Bounds on the magnetization curve of the mixed-spin (1, 1/2) Heisenberg antiferromagnet on a modulated square lattice, J = (1, 1/2, 1/4, 1)

Spins 1 (A and C sites) and 1/2 (B sites) sit on an infinite square lattice with a periodic pattern of couplings. Its 2D cell has four sites (A1, A2, B, C), and B(1,1) is B shifted by (1,1) cells. Each cell's eight bonds form four symmetry classes:
class 1, J₁ = 1: A1–B(1,1), A2–B (making three-site paths)
class 2, J₂ = 1/2: A1–A2, A1–A2(1,0) (making chains)
class 3, J₃ = 1/4: B–C, B–C(−1,0) (making chains)
class 4, J₄ = 1: A1–C, A2–C(0,1) (making three-site paths)
H = Σ J Sᵢ·Sⱼ − h Σ Sᶻᵢ counts each bond once, with ħ = 1. Bound the ground-state energy per site e at every h ≥ 0, and the field h* at which all spins become polarized.

Decimal bounds and ranges are rounded outwards (lower ends down, upper ends up). Gaps and the trial energy's size come from the rounded bounds.

Let c₁, c₂, c₃, c₄ be the mean of ⟨S·S⟩ over each class, and m that of ⟨Sᶻ⟩, which by site letter is m = (1/2)m(A) + (1/4)m(B) + (1/4)m(C). Then e = (1/2)c₁ + (1/4)c₂ + (1/8)c₃ + (1/2)c₄ − hm. A piece with total spin T has Tᶻ ≤ T, so any rising line under its levels, plotted against T, is an operator inequality in Tᶻ. Averaged over the piece's symmetry copies, it holds for these means in any state. S₁, S₂, … are a piece's spins as listed, and a sum of spins shares its letter with its quantum number.

The bond B(1,1)–A1 has levels −1, 1/2 at T = 1/2, 3/2, so c₁ ≥ max[−1, (3/2)m(A) + (3/2)m(B) − 7/4].
The bond A1–A2 has levels −2, −1, 1 at T = 0, 1, 2, so c₂ ≥ max[−2, 2m(A) − 2, 4m(A) − 3].
The bond B–C likewise gives c₃ ≥ max[−1, (3/2)m(B) + (3/2)m(C) − 7/4].
The bond A1–C likewise gives c₄ ≥ max[−2, m(A) + m(C) − 2, 2m(A) + 2m(C) − 3].
(a) On the two-arm star {A1, B(1,1), C}, K = S₂+S₃ and T = S₁+K give S₁·K = (1/2)T(T+1) − (1/2)K(K+1) − 1. Its lowest level for each T is −5/2, −1, 3/2 at T = 1/2, 3/2, 5/2, and Tᶻ averages to m(A) + m(B) + m(C). So
  c₁ + c₄ ≥ max[−5/2, (3/2)m(A) + (3/2)m(B) + (3/2)m(C) − 13/4, (5/2)m(A) + (5/2)m(B) + (5/2)m(C) − 19/4].
(b) On the square {B, A1, A2, C} (opposite corners first), K = S₁+S₂, L = S₃+S₄ and T = K+L give K·L = (1/2)T(T+1) − (1/2)L(L+1) − (1/2)K(K+1). Its lowest level for each T is −9/2, −3, −1/2, 3 at T = 1/2, 3/2, 5/2, 7/2, and Tᶻ averages to 2m(A) + m(B) + m(C). So
  c₁ + c₂ + c₃ + c₄ ≥ max[−9/2, 3m(A) + (3/2)m(B) + (3/2)m(C) − 21/4, 5m(A) + (5/2)m(B) + (5/2)m(C) − 27/4, 7m(A) + (7/2)m(B) + (7/2)m(C) − 37/4].
(c) On the four-arm star {A1, B(1,1), A2, C, A2(1,0)}, K = S₂+S₃+S₄+S₅ and T = S₁+K give S₁·K = (1/2)T(T+1) − (1/2)K(K+1) − 1. Its lowest level for each T is −5/2, −7/2, −9/2, −1, 7/2 at T = 1/2, 3/2, 5/2, 7/2, 9/2, and Tᶻ averages to 3m(A) + m(B) + m(C). So
  c₁ + 2c₂ + c₄ ≥ max[−9/2, (21/2)m(A) + (7/2)m(B) + (7/2)m(C) − 53/4, (27/2)m(A) + (9/2)m(B) + (9/2)m(C) − 67/4].
(d) The two-arm star {A1, B(1,1), A2} has the levels of (a), and Tᶻ averages to 2m(A) + m(B). So
  c₁ + c₂ ≥ max[−5/2, 3m(A) + (3/2)m(B) − 13/4, 5m(A) + (5/2)m(B) − 19/4].

Minimizing e under these, with c₁ ≤ 1/2, c₂ ≤ 1, c₃ ≤ 1/2, c₄ ≤ 1, |m(A)| ≤ 1, |m(B)| ≤ 1/2 and |m(C)| ≤ 1, gives a broken line:
h | optimal c₁, c₂, c₃, c₄ | optimal m(A), m(B), m(C) | e ≥
0 to 3/4 | −1, −1, −1, −3/2 | 0, 0, 1/2 | −13/8 − (1/8)h
3/4 to 9/4 | −1, −1, −3/8, −3/2 | 5/12, 0, 1/12 | −99/64 − (11/48)h
9/4 to 5/2 | −1, −3/4, −1/2, −3/2 | 1/2, 0, 0 | −3/2 − (1/4)h
5/2 to 35/12 | −1, −3/5, −1/2, −6/5 | 3/5, −1/10, 1/5 | −21/16 − (13/40)h
35/12 to 7/2 | −1, −1/3, −2/3, −1 | 2/3, −1/6, 1/3 | −7/6 − (3/8)h
7/2 to 11/3 | −1/4, −1/3, −1/6, −1 | 2/3, 1/3, 1/3 | −35/48 − (1/2)h
11/3 to 9/2 | −2/5, −3/5, 1/10, −3/5 | 3/5, 3/10, 3/5 | −51/80 − (21/40)h
9/2 to 5 | −1/7, −1/7, −1/14, −1/7 | 5/7, 5/14, 5/7 | −3/16 − (5/8)h
above 5 | 1/2, 1, 1/2, 1 | 1, 1/2, 1 | 17/16 − (7/8)h
As e is concave in h, and its slope is at least −7/8, only the corners need proof, each by a positive combination of the inequalities. For example:
  h = 0: e = (5/16)(c₁ + c₄) + (1/8)(c₁ + c₂ + c₃ + c₄) + (1/16)(c₁ + 2c₂ + c₄) ≥ −25/32 − 9/16 − 9/32 = −13/8
  h = 35/12: e = (1/72)c₁ + (1/72)(2c₁ − 3m(A) − 3m(B)) + (1/8)(c₂ − 4m(A)) + (1/24)(c₄ − m(A) − m(C)) + (1/6)(2c₁ + 2c₄ − 3m(A) − 3m(B) − 3m(C)) + (1/16)(2c₁ + 2c₂ + 2c₃ + 2c₄ − 6m(A) − 3m(B) − 3m(C)) ≥ −1/72 − 7/144 − 3/8 − 1/12 − 13/12 − 21/32 = −217/96
  h = 5: e = (1/16)(2c₁ − 3m(A) − 3m(B)) + (1/4)(c₄ − 2m(A) − 2m(C)) + (1/16)(2c₁ + 2c₄ − 5m(A) − 5m(B) − 5m(C)) + (1/16)(2c₁ + 2c₂ + 2c₃ + 2c₄ − 14m(A) − 7m(B) − 7m(C)) + (1/16)(2c₁ + 2c₂ − 10m(A) − 5m(B)) ≥ −7/32 − 3/4 − 19/32 − 37/32 − 19/32 = −53/16

Trial states give upper bounds. In the cone state the spins have azimuth 0° at A1, 180° at A2, 0° at B, 180° at C, advancing by 0° and 180° per cell along the axes, and one polar angle θ. So e ≤ −(17/16) sin²θ + (17/16) cos²θ − (7/8)h cos θ, which is least at cos θ = (7/34)h, up to 1.
State 1 has all spins up: c₁ = 1/2, c₂ = 1, c₃ = 1/2, c₄ = 1 and m = 7/8, so e ≤ 17/16 − (7/8)h.

The pieces are added one at a time below. Gaps are relative to 1.062, the size of the trial energy at h = 0. The last column is what the inequalities allow once e is at most the trial energy, before that is rounded.
h | e ≥ from bonds | with (a) | with (b) | with (c) | with (d) | e ≤ | gap | m over its saturated value
0 | −2.125 | −1.875 | −1.750 | −1.625 | −1.625 | −1.062 (cone) | 53% | ≤ 0.47
1 | −2.250 | −2.000 | −1.875 | −1.782 | −1.777 | −1.152 (cone) | 59% | ≤ 0.61
2 | −2.375 | −2.125 | −2.032 | −2.032 | −2.006 | −1.422 (cone) | 55% | ≤ 0.72
3 | −2.563 | −2.375 | −2.292 | −2.292 | −2.292 | −1.873 (cone) | 39% | 0.09 to 0.83
4 | −2.938 | −2.813 | −2.750 | −2.750 | −2.738 | −2.503 (cone) | 22% | 0.28 to 0.93

Above h = 5 the lower bound equals the polarized state's energy, so h* ≤ 5. The cone is lower than that state up to h = 34/7. Small tilts εu, with u = 6, −6, 6, −5 on A1, A2, B, C and reversed with each step along the second axis, do better. As Σ(uᵢ − uⱼ)² is 288, 288, 242 and 242 by class, they change a cell's energy by ε²/2 times hΣSᵢuᵢ² − ΣJSᵢSⱼ(uᵢ − uⱼ)² = 115h − 2241/4, which is negative for h < 2241/460. So 4.871 ≤ h* ≤ 5.000.